Relaxation rate of a kinetically constrained three-state chain

In equilibrium the sites of an infinite chain independently hold 0, 1 or 2, with probabilities 1/3, 1/3 and 1/3. Site i is redrawn at rate 1 in the surroundings 0·0, 0·1, 0·2, 1·1, 1·2, 2·1, 2·2 and at rate 2 in the surroundings 2·0 (the dot is site i), and is frozen otherwise. Bound the generator's gap Δ.

All bounds are rounded outwards (lower ones down, upper ones up). The percentage width comes from the printed bounds, as does the percentage after “at least”, which is rounded down.

Minus the generator is H = Σhᵢ, where hᵢ = g(1 − average over site i), and the rate g depends on the context, which is written with a dot for that site. A site with 1 on its right is always mobile, so that string can spread to free any site, and only constants are invariant.

On 2 free sites (in parentheses) between fixed ones, the slowest blocks of H are
1(00,01,02,11,12,20,21,22)0: [[2,−1,−1,0,0,0,0,0], [−1,4,−1,−1,0,0,−1,0], [−1,−1,4,0,−1,0,0,−1], [0,−1,0,2,0,0,−1,0], [0,0,−1,0,2,0,0,−1], [0,0,0,0,0,4,−2,−2], [0,−1,0,−1,0,−2,6,−2], [0,0,−1,0,−1,−2,−2,6]]/3, characteristic polynomial x(3x³ − 15x² + 21x − 7)(27x⁴ − 135x³ + 225x² − 147x + 32), eigenvalues 0, 0.464, 0.485, 0.762, 1.43, …
1(00,01,02,10,11,12,20,21,22)1 (and 1 more with this spectrum): [[2,−1,−1,0,0,0,0,0,0], [−1,4,−1,0,−1,0,0,−1,0], [−1,−1,4,0,0,−1,0,0,−1], [0,0,0,2,−1,−1,0,0,0], [0,−1,0,−1,4,−1,0,−1,0], [0,0,−1,−1,−1,4,0,0,−1], [0,0,0,0,0,0,2,−1,−1], [0,−1,0,0,−1,0,−1,4,−1], [0,0,−1,0,0,−1,−1,−1,4]]/3, characteristic polynomial x(x − 1)²(x − 2)²(3x² − 6x + 2)², eigenvalues 0, (3 − √3)/3 (×2), 1 (×2), (3 + √3)/3 (×2), 2 (×2)

A short certificate, checked exactly, is M = 0.5{h₁,h₂} + 0.5{h₂,h₃} + {h₁,h₃} + ΣᵢΣ_P aᵢ(P) g(P) Pᵢ ≥ 0, where h = Σg(P) P, with one projector P for each context:
context | g | a₁, a₂, a₃ | g − Σa
0·0 | 1 | −0.1, 0.5, 0.33 | 0.27
0·1 | 1 | 0.3, 0.15, 0.28 | 0.27
0·2 | 1 | 0.2, 0.2, 0.33 | 0.27
1·1 | 1 | 0.3, 0.55, −0.12 | 0.27
1·2 | 1 | 0.45, 0.49, −0.21 | 0.27
2·0 | 2 | 0, 1, 0.73 | 0.27
2·1 | 1 | 0.35, 0.18, 0.2 | 0.27
2·2 | 1 | 0.2, 0.15, 0.38 | 0.27
The anticommutators have total weight 1 at each distance up to 2, as in H², and farther terms commute and have products ≥ 0. So the translates of M add up to at most H² − 0.27H, and Δ ≥ 0.27.

Upper bounds. A test function Σₓe^(ikx)uₓ gives Δ ≤ f/S, its Dirichlet form over its variance, per site. Below, [w] is 1 where the string w occurs and 0 elsewhere. For u = [0] at k = 0, f sums probability × rate × |change|² over one direction of each move that contributes: 0(1→0) 1/9 × 1/3 × 1; 0(2→0) 1/9 × 1/3 × 1; 1(1→0)1 1/27 × 1/3 × 1; 1(1→0)2 1/27 × 1/3 × 1; 1(2→0)1 1/27 × 1/3 × 1; 1(2→0)2 1/27 × 1/3 × 1; 2(1→0)0 1/27 × 2/3 × 1; 2(1→0)1 1/27 × 1/3 × 1; 2(1→0)2 1/27 × 1/3 × 1; 2(2→0)0 1/27 × 2/3 × 1; 2(2→0)1 1/27 × 1/3 × 1; 2(2→0)2 1/27 × 1/3 × 1. S is the Fourier sum of the covariances at all distances. The best few distinct bounds from each length of string, with k the best multiple of π/2 or π/3 for each u:
u | mean | covariance at distance 0, 1, … | k | S | f | Δ ≤
[0] | 1/3 | 2/9 | 0 | 2/9 | 2/9 | 1
[10] | 1/9 | 8/81, −1/81 | π | 10/81 | 10/81 | 1
[11] | 1/9 | 8/81, 2/81 | 0 | 4/27 | 14/81 | 7/6
[100] | 1/27 | 26/729, −1/729, −1/729 | π | 26/729 | 34/729 | 17/13
[110] | 1/27 | 26/729, −1/729, −1/729 | π | 26/729 | 28/729 | 14/13
Optimizing u on 1, 2, 3, 4, 5 sites (2, 6, 18, 54, 162 parameters, 0.2 s) gives Δ ≤ 1, 0.869, 0.646, 0.6119, 0.61157 at k = 0, π, π, π, π.

Lower bounds. Let εₘ be the least nonzero level of m consecutive terms with the worst fixed boundary. Terms more than 1 apart commute, so their products are ≥ 0, and ‖h‖ ≤ 2. Squaring the block and adding its translates, as Knabe did, then gives Δ ≥ (mεₘ − 2)/(m − 1), which no length below makes positive. More flexibly, a semidefinite program makes Σᵢⱼhᵢhⱼ/(m − |i − j|) − γΣhᵢ/m + Y⊗1 − 1⊗Y ≥ 0 on the block, where Y acts on the excited states of m − 1 terms, within each class of strings that they connect. Over all translates Y cancels and only distant products are missing, so H² ≥ γH and Δ ≥ γ.
m | largest matrix | εₘ ≥ | that boundary | unknowns in Y | γ | seconds
2 | 9 | 0.4226 | 1…1 | 24 | 0.158 | 0.05
3 | 27 | 0.2470 | 1…0 | 316 | 0.502 | 0.1
4 | 81 | 0.2817 | 1…0 | 3159 | 0.61071 | 10
5 | 243 | 0.2830 | 1…0 | – | not run | 0.4

What mattered at m = 3. Each version of that inequality is limited by a worst block state (uncertified), whose products at distance 0, 1, … add up to about the best γ, in units of its energy. With Y = 0 it has 28, 50, 22% of its energy on successive terms, whereas Y forces equal shares.
version | % of its energy in the leading contexts | products by distance | γ
Y = 0 | 1·1: 27, 0·0: 24, 2·0: 21, 1·2: 21, the rest: 7 | 1.211, −1.422, 0.004 | none
no products beyond distance 1 | 1·1: 20, 0·0: 18, 1·2: 16, 2·0: 14, the rest: 32 | 1.142, −0.856 | 0.285
full | 1·1: 18, 0·0: 17, 0·1: 16, 1·2: 14, the rest: 35 | 1.131, −0.754, 0.125 | 0.502

So 0.61071 ≤ Δ ≤ 0.61157, a width of 0.14% of the upper bound. The level ε₅ ≤ 0.2831, with 23, 51, 25, 1, ≈0% of its energy on successive terms, lies at least 53% below Δ: the ends put it inside the bulk gap.